⁶²Ni in the p3/2–f5/2–p1/2–g9/2 shell model with a surface delta force, spin 1

⁶²Ni is modelled as six neutrons outside an inert ⁵⁶Ni core, in the finite basis of the orbits 1p3/2, 0f5/2, 1p1/2 and 0g9/2 at ε = 0, 0.8, 1.1 and 3.5 MeV. They interact only through the surface delta force −4πA δ(Ω₁₂), with all radial integrals set to 1 and A = 0.4 MeV. Bound E, the lowest of the 331 levels with spin I = 1 and either parity.

Bounds are rounded outwards (lower ones down, upper ones up). Gaps come from the printed numbers.

Some diagonal elements of the interaction V, in MeV:
p3/2–p3/2, J = 0, 2: −0.80, −0.16
p3/2–f5/2, J = 1…4: 0, −0.14, 0, −0.46
p3/2–p1/2, J = 1, 2: 0, −0.32
f5/2–f5/2, J = 0, 2, 4: −1.20, −0.27, −0.11
f5/2–p1/2, J = 2, 3: −0.48, 0
p1/2–p1/2, J = 0: −0.40
Between J = 0 pairs in p3/2, f5/2, p1/2, g9/2, V ≈ [−0.80, −0.98, −0.57, −1.26; −0.98, −1.20, −0.69, −1.55; −0.57, −0.69, −0.40, −0.89; −1.26, −1.55, −0.89, −2.00].

Average over all determinants of (p3/2)⁴ (f5/2)². Pair counts times means of the unrounded V are 6·(−0.267) for p3/2–p3/2, 8·(−0.200) for p3/2–f5/2 and 1·(−0.240) for f5/2–f5/2. With Σε = 1.6, this centroid, taken without regard to spin, is −1.84.

H is the sum over 15 pairs of V + (ε₁ + ε₂)/5, whose lowest eigenvalues are at least −3.716 (J = 0⁺), −1.404 (J = 2⁺), −0.474 (J = 4⁺) and −0.150 (J = 3⁻). So E ≥ 15·(−3.716) ≥ −55.74. By Yang's bound one pair state holds at most 6·18/(2·22) = 27/11 pairs, so filling the multiplets gives E ≥ (27/11)·(−3.716) + (135/11)·(−1.404) + (3/11)·(−0.474) ≥ −26.49.

Minimizing ⟨H⟩ over two-body density matrices that obey necessary conditions gives a lower bound. Coupled to good angular momentum, the matrix has 65 entries, with ⟨I²⟩ = 2 (which fixes the spin only on average). D, Q and G require ⟨O†O⟩ ≥ 0 for O = aa, a†a† and a†a, and T1 and T2 require ⟨O†O + OO†⟩ ≥ 0 for a†a†a† and a†a†a, in blocks labelled by the rank and parity of O. Where a row's optimum clearly violates a block not yet imposed, one is named.
conditions | blocks, largest size | E ≥ | gap | violated eigenvalue | time
D | 13, 6 | −34.84 | 729% | G(1⁺): −1.6 | 30 ms
DQ | 26, 6 | −34.84 | 729% | G(1⁺): −1.6 | 50 ms
DG | 29, 9 | −6.06 | 75% | Q(0⁺): −0.17 | 80 ms
DQG | 42, 9 | −6.04 | 75% | T2(3/2⁻): −0.098 | 0.1 s
+T1 | 63, 16 | −6.03 | 75% | T2(3/2⁻): −0.060 | 0.2 s
+T2 | 88, 50 | −5.89 | 71% | – | 1 s
From above, diagonalization in the better parity sector (3,015 states, 0.7 s) gives −2.75. So −5.89 ≤ E ≤ −2.75 MeV, with the lower bound from the +T2 row, whose own certificate isn't printed. Gaps to that upper bound are shares of 4.40 MeV, the depth of V's lowest eigenvalue.

In the trial state, the DQG certificate's squares make up its gap of 3.29 MeV (G 98%, D 2%, Q under 1%). Of its 16 G blocks, these matter most. Listed, from unrounded values, are the lowest eigenvalue at the DQ optimum, the MeV lost if the block is dropped, its squares' value in the trial state, and the main transitions in its leading square.
block | eigenvalue | loss | value | transitions
(1⁺) | −1.56 | 4.1 | 1.17 | 68% g9/2→g9/2, 15% f5/2→f5/2, 7% f5/2→p3/2
(3⁺) | −1.56 | 0.97 | 0.93 | 94% g9/2→g9/2
(3⁻) | −0.52 | 0.075 | 0.16 | 69% g9/2→p3/2, 22% g9/2→f5/2, 5% p3/2→g9/2
(2⁻) | −0.77 | 0.056 | 0.09 | 88% g9/2→f5/2, 12% f5/2→g9/2
(2⁺) | −1.55 | 0.050 | 0.59 | 32% f5/2→p3/2, 24% p1/2→p3/2, 14% p3/2→f5/2
(5⁻) | −0.51 | 0.038 | 0.08 | 40% g9/2→f5/2, 35% g9/2→p1/2, 12% g9/2→p3/2
(4⁻) | −0.51 | 0.027 | 0.18 | 32% g9/2→p1/2, 30% g9/2→f5/2, 26% g9/2→p3/2

The orbits' occupations (uncertified), and the number of pairs in the fullest J = 0 state:
optimum | p3/2 | f5/2 | p1/2 | g9/2 | pairs
DQ | 1.56 | 2.16 | 0.77 | 1.51 | 10.49
DQG | 2.72 | 2.20 | 0.53 | 0.54 | 2.00
+T1 | 2.73 | 2.20 | 0.53 | 0.54 | 2.00
+T2 | 2.67 | 2.24 | 0.57 | 0.53 | 2.02
diagonalization | 2.63 | 2.55 | 0.53 | 0.29 | 0.91

The lowest level of each of these spins, with the same H, has these two lower bounds and upper bound:
I | DQG | +T2 | E ≤
0 | −6.09 | −5.92 | −5.89
1 | −6.04 | −5.89 | −2.75
2 | −5.94 | −5.75 | −4.06
3 | −5.78 | −5.50 | −2.90
4 | −5.56 | −5.15 | −3.32
5 | −5.26 | −4.71 | −1.78
6 | −4.87 | −4.17 | −1.53
These figures can't order I = 1 against I = 0. Above the I = 0 level, I = 2 lies at 0.14 to 1.86, I = 4 lies at 0.74 to 2.60 and I = 3 lies at 0.39 to 3.02 MeV, and I = 5 and 6 lie above it too. A mixture of the I = 0 and 6 trial states has the same ⟨I²⟩ as I = 1 and an energy of at most −5.68, so no further positivity condition could lift that spin's bound above that energy.